Freezing one spin at a time: a lower bound for a C₁₄H₁₄ dication with one hexagon in the Hubbard model

The neutral parent is C₁₄H₁₄, with the SMILES [CH2]C(=C)C=Cc1ccc([CH2])c(C=C)c1. Its 14 carbons, numbered in that order, have one π orbital each, and the 14 bonds are 1–2–3, 4–5–…–10, 11–12–13, 2–4, 6–14, 9–11 and 11–14. The Hamiltonian is H = −t Σ hᵢⱼ + U Σ nᵢ↑nᵢ↓, where hᵢⱼ = Σσ (c†ᵢσ cⱼσ + h.c.) hops along a bond. Here t = 1 and U = 3, so energies are in units of t.

We bound E₀, the lowest energy of this finite lattice model with 12 π electrons, from below using only 14×14 matrices.

Bounds are rounded outwards (lower ones down, upper ones up), unless marked “about”. Gaps and percentages come from the printed numbers.

The Hückel levels are ±2.293, ±1.905, ±1.537, ±1.331, ±0.740, ±0.659 and 0 (twice), so 12 free electrons close a shell below a gap of 0.659. Minimizing the one-body part and the interaction separately gives about −16.93. From above, the best determinant found, with Sᶻ = 1, gives −9.597 and a matrix-product state of bond dimension 200 gives E₀ ≤ −11.076, a correlation energy of 1.479.

Every multiplet has a state with six electrons of each spin. Write H = H↑ + H↓, where H↑ has the up spins' one-body terms and half of the interaction. The down electrons don't move in H↑ (a Falicov–Kimball model), so its minimum is found by freezing them on six atoms, raising those by 1.5, and filling the lowest six levels. H↓ has the same minimum. There are 3,003 patterns, in 2,211 symmetry classes, and all were bounded in interval arithmetic in 0.2 s. These are the lowest eight and the highest two. A bond is cut if just one of its ends holds a frozen electron.

frozen on | equivalent patterns | bonds cut | moving electrons there | energy ≥
{1, 3, 4, 8, 10, 13} | 1 | 8 | 0.92 | −6.3216
{1, 3, 4, 10, 11, 13} | 1 | 9 | 0.95 | −6.2905
{1, 3, 4, 6, 10, 13} | 1 | 9 | 0.96 | −6.2761
{1, 3, 8, 10, 11, 13} | 1 | 9 | 0.97 | −6.2672
{1, 3, 6, 8, 10, 13} | 1 | 9 | 0.98 | −6.2478
{1, 3, 4, 8, 10, 11} | 1 | 10 | 1.01 | −6.2316
{1, 3, 4, 8, 10, 12} | 1 | 9 | 0.99 | −6.2230
{1, 3, 4, 6, 8, 10} | 1 | 10 | 1.03 | −6.2210
{2, 5, 6, 9, 11, 14} | 1 | 8 | 1.22 | −5.0275
{2, 6, 9, 11, 12, 14} | 1 | 8 | 1.25 | −4.9991

With {1, 3, 4, 8, 10, 13} frozen, the filled levels are −2.154, −1.580, −1.164, −0.837, −0.325 and −0.262, and the next is 0.961. Before rounding, the filled levels add up to the table's first energy, so E₀ ≥ 2×(−6.3216) = −12.6432. That closes 73% of the distance from −16.93 to the upper bound and leaves 106% of the correlation energy.

Nothing yet makes the frozen and the moving electrons share one density, as the two spins do at Sᶻ = 0 in any multiplet. Adding Σ wᵢ(nᵢ↑ − nᵢ↓) to H↑ and subtracting it from H↓ leaves H unchanged, and keeps the halves mirror images. A moving electron now pays wᵢ and a frozen one −wᵢ. The table gives mean densities per spin and atom for the pattern above, each rounded on its own, and tuned values of w, with w₁ = 0.

equivalent atoms | frozen | moving | trial state | w
1, 3 | 1 | 0.11 | 0.33 | 0
2 | 0 | 0.71 | 0.40 | 0.22
4 | 1 | 0.20 | 0.45 | 0.14
5 | 0 | 0.73 | 0.45 | 0.14
6 | 0 | 0.47 | 0.43 | 0.19
7 | 0 | 0.69 | 0.46 | 0.17
8 | 1 | 0.22 | 0.46 | 0.15
9 | 0 | 0.67 | 0.45 | 0.21
10 | 1 | 0.11 | 0.41 | 0.02
11 | 0 | 0.46 | 0.43 | 0.18
12 | 0 | 0.71 | 0.47 | 0.17
13 | 1 | 0.16 | 0.46 | 0.09
14 | 0 | 0.64 | 0.46 | 0.15

lowest patterns now | bonds cut | filled levels' sum ≥ | Σw over the pattern | energy ≥
{7, 8, 10, 11, 13, 14} | 7 | −5.0449 | 0.76 | −5.8049
{4, 6, 8, 12, 13, 14} | 8 | −4.9147 | 0.89 | −5.8047
{2, 7, 8, 11, 13, 14} | 9 | −4.8443 | 0.96 | −5.8043
{4, 6, 9, 12, 13, 14} | 9 | −4.8542 | 0.95 | −5.8042
{1, 4, 6, 7, 9, 11} | 10 | −4.9109 | 0.89 | −5.8009
{1, 3, 4, 5, 7, 14} | 8 | −5.1983 | 0.6 | −5.7983

So E₀ ≥ 2×(−5.8049) = −11.6098, and the gap shrinks by 66%, to 36% of the correlation energy. For other U and electron numbers N the same steps give:

U | N | a lowest pattern at w = 0 | bonds cut | E₀ ≥ | with tuned w | E₀ ≤ (determinant)
−4 | 12 | {2, 5, 7, 9, 12, 14} | 14 | −33.186 | −32.701 | −30.469
0.5 | 12 | {1, 3, 4, 8, 10, 13} | 8 | −15.944 | −15.678 | −15.586
2 | 12 | {1, 3, 4, 8, 10, 13} | 8 | −13.694 | −12.831 | −11.635
4 | 12 | {1, 3, 4, 8, 10, 13} | 8 | −11.836 | −10.709 | −8.119
8 | 12 | {1, 3, 4, 8, 10, 13} | 8 | −9.950 | −8.756 | −5.501
16 | 12 | {1, 3, 4, 8, 10, 13} | 8 | −8.543 | −7.681 | −4.423
3 | 10 | {1, 3, 4, 5, 10} | 5 | −13.528 | −12.271 | −10.450
3 | 14 | {2, 4, 6, 8, 10, 11, 13} | 13 | −10.295 | −10.295 | −8.139